First hole band in a continuum model of alternately twisted trilayer WSe₂ at 3°

Take a moiré period of 6.3 nm and a mass of 0.43 mₑ, rounded so that a wave p = (h, j), in reciprocal vectors 60° apart, costs 118|p|² = 118(h² + hj + j²) meV. Summing over g = (1, 0), (−1, 1), (0, −1), and with illustrative couplings, one valley's holes see −10 Σ cos(g·r + 90°) in layer 1, −20 Σ cos(g·r − 90°) in layer 2 and −10 Σ cos(g·r + 90°) in layer 3. Tunnelling out of layer 2 multiplies by −13 Σ exp(iq·r), over q = (−1/3, −1/3), (2/3, −1/3), (−1/3, 2/3). Bloch vector k has p = k + G + K in layers 1 and 3 and k + G − K in layer 2, with K = (1/3, 1/3). G is any reciprocal vector. With bands E₁(k) ≤ E₂(k) ≤ …, bound the first one's width W and the gap Δ = min E₂ − max E₁, and test whether the band is topological.

Bounds not marked as approximate are rounded outwards (lower ones down, upper ones up), scaled squared distances up and margins down. Percentages and bounds on W and Δ come from the printed numbers.

The potential is at least −52 and the tunnelling at most 55.2 in norm, so H ≥ 118|p|² − 107.2. Using that on the waves beyond a cutoff, in the Schur complement, gives a lower matrix to set against Ritz's. At Γ and ±K, combine each wave with its turns by 120°, which takes (1, 0) to (−1, 1), and by 240°, weighted by 1, ωᵐ and ω²ᵐ, with ω = exp(2πi/3). H conserves this rotation index m, and the waves with |p|² ≤ 1/3 give these small matrices:

k | m | layer: diagonal entry | size of coupling | lowest level ≤ | with more waves
Γ | 0 | 1: 118/3 − 10 cos 90° = 118/3; 2: 118/3 − 20 cos 90° = 118/3; 3: 118/3 − 10 cos 90° = 118/3 | 26, 26 | 2.6 | [0.0, 0.1]
Γ | 1 | 1: 118/3 − 10 cos 210° ≈ 47.99; 2: 118/3 − 20 cos 210° ≈ 56.65; 3: 118/3 − 10 cos 210° ≈ 47.99 | 13, 13 | 33.5 | [25.6, 25.7]
Γ | 2 | 1: 118/3 − 10 cos 330° ≈ 30.67; 2: 118/3 − 20 cos 330° ≈ 22.01; 3: 118/3 − 10 cos 330° ≈ 30.67 | 13, 13 | 7.5 | [6.2, 6.3]
K | 0 | 1: 118/3 − 10 cos 90° = 118/3; 2: 0; 3: 118/3 − 10 cos 90° = 118/3 | 13√3, 13√3 | −17.7 | [−21.8, −21.7]
K | 1 | 1: 118/3 − 10 cos 330° ≈ 30.67; 3: 118/3 − 10 cos 330° ≈ 30.67 | 0 | 30.7 | [23.5, 23.6]
K | 2 | 1: 118/3 − 10 cos 210° ≈ 47.99; 3: 118/3 − 10 cos 210° ≈ 47.99 | 0 | 48.0 | [36.7, 36.8]
−K | 0 | 1: 0; 2: 118/3 − 20 cos 90° = 118/3; 3: 0 | 13√3, 13√3 | −17.7 | [−19.9, −19.8]
−K | 1 | 2: 118/3 − 20 cos 330° ≈ 22.01 | – | 22.1 | [13.5, 13.6]
−K | 2 | 2: 118/3 − 20 cos 210° ≈ 56.65 | – | 56.7 | [42.0, 42.1]

In the whole zone |k| ≤ 1/√3, and one lower matrix serves for all levels below 25 if the omitted waves lie higher:

waves | omitted waves at least | upper − lower for E₁ and E₂ at the corners
36 | 118(√(13/3) − 1/√3)² − 107.2 ≈ 160 | up to about 0.21
63 | 118(√(19/3) − 1/√3)² − 107.2 ≈ 337 | up to about 0.0042

The rotations and a mirror with complex conjugation leave 1/6 of the zone, a triangle with corners Γ = (0, 0), K′ = (2/3, −1/3) and K = (1/3, 1/3) (K′ is equivalent to −K). Cut it into cells, and let μ ≤ E₁ be the lower matrix's least eigenvalue. For any point c, μ − 118|k − c|² is concave in k, so its least value at the corners bounds the whole cell. With rounded entries, four triangles give E₁ ≥ −25.9:

corners | μ there | c | 118 × squared distance to c | least difference
Γ, (1/3, −1/6), (1/6, 1/6) | 0.0, −14.1, −15.3 | (0.24, 0.02) | 7.5, 3.1, 2.0 | −17.3
(1/6, 1/6), (1/3, −1/6), K | −15.3, −14.1, −21.8 | (0.33, 0.15) | 2.9, 11.8, 4.1 | −25.9
(1/3, −1/6), (1/2, 0), K | −14.1, −18.7, −21.8 | (0.33, 0.15) | 11.8, 3.1, 4.1 | −25.9
(1/3, −1/6), K′, (1/2, 0) | −14.1, −19.9, −18.7 | (0.59, −0.19) | 7.2, 1.9, 3.2 | −21.9

From above, freeze each cell's lowest state at its centre. Its energy is convex in k, so the corners prove E₁ ≤ 3.6:

corners | frozen state's energy there
Γ, (1/6, −1/12), (1/6, 1/6) | 3.6, −3.5, −12.0
(1/6, −1/12), (1/3, −1/6), (1/6, 1/6) | −5.2, −10.9, −9.1
(1/6, 1/6), (1/3, −1/6), K | −14.5, −2.9, −18.0
(1/3, −1/6), K′, K | −10.8, −11.5, −4.8

E₂ is bounded from below like E₁, after adding to the lower matrix a large multiple of the projector on the centre's lowest state, which has rank one. Conversely, E₁ ≤ −21.764 at K, E₁ ≥ 0.044 at Γ and E₂ ≤ −1.270 at −K, so Δ ≤ −1.314 and W ≥ 21.808. The slack is the distance to that, as a share of it. Now bisect the worst cell repeatedly, each half keeping its parent's bound if that is better. Here the corner values and distances aren't rounded.

triangles, at most | min E₁ ≥ | max E₁ ≤ | min E₂ ≥ | W ≤ | slack | time
4 | −25.8 | 3.6 | −1.4 | 29.4 | 35% | 0.1 s
16 | −21.786 | 0.049 | −1.271 | 21.835 | 0.12% | 0.6 s

So 21.808 ≤ W ≤ 21.835 and −1.320 ≤ Δ ≤ −1.314 meV. The bands overlap in energy, so these bounds don't show that band 1 is separate, or decide its Chern number.

As the tunnelling varies from its 13 meV, these are the lowest state's m and the least margin by which it lies below the next:

tunnelling | Γ | K | −K
2 | 2, by 11 | 0, by 35 | 0, by 0.57
5 | 2, by 8.1 | 0, by 36 | 0, by 3.4
12 | 0, by 4.5 | 0, by 44 | 0, by 16
30 | 0, by 32 | 0, by 66 | 0, by 57

So bands 1 and 2 touch at Γ between 5 and 12.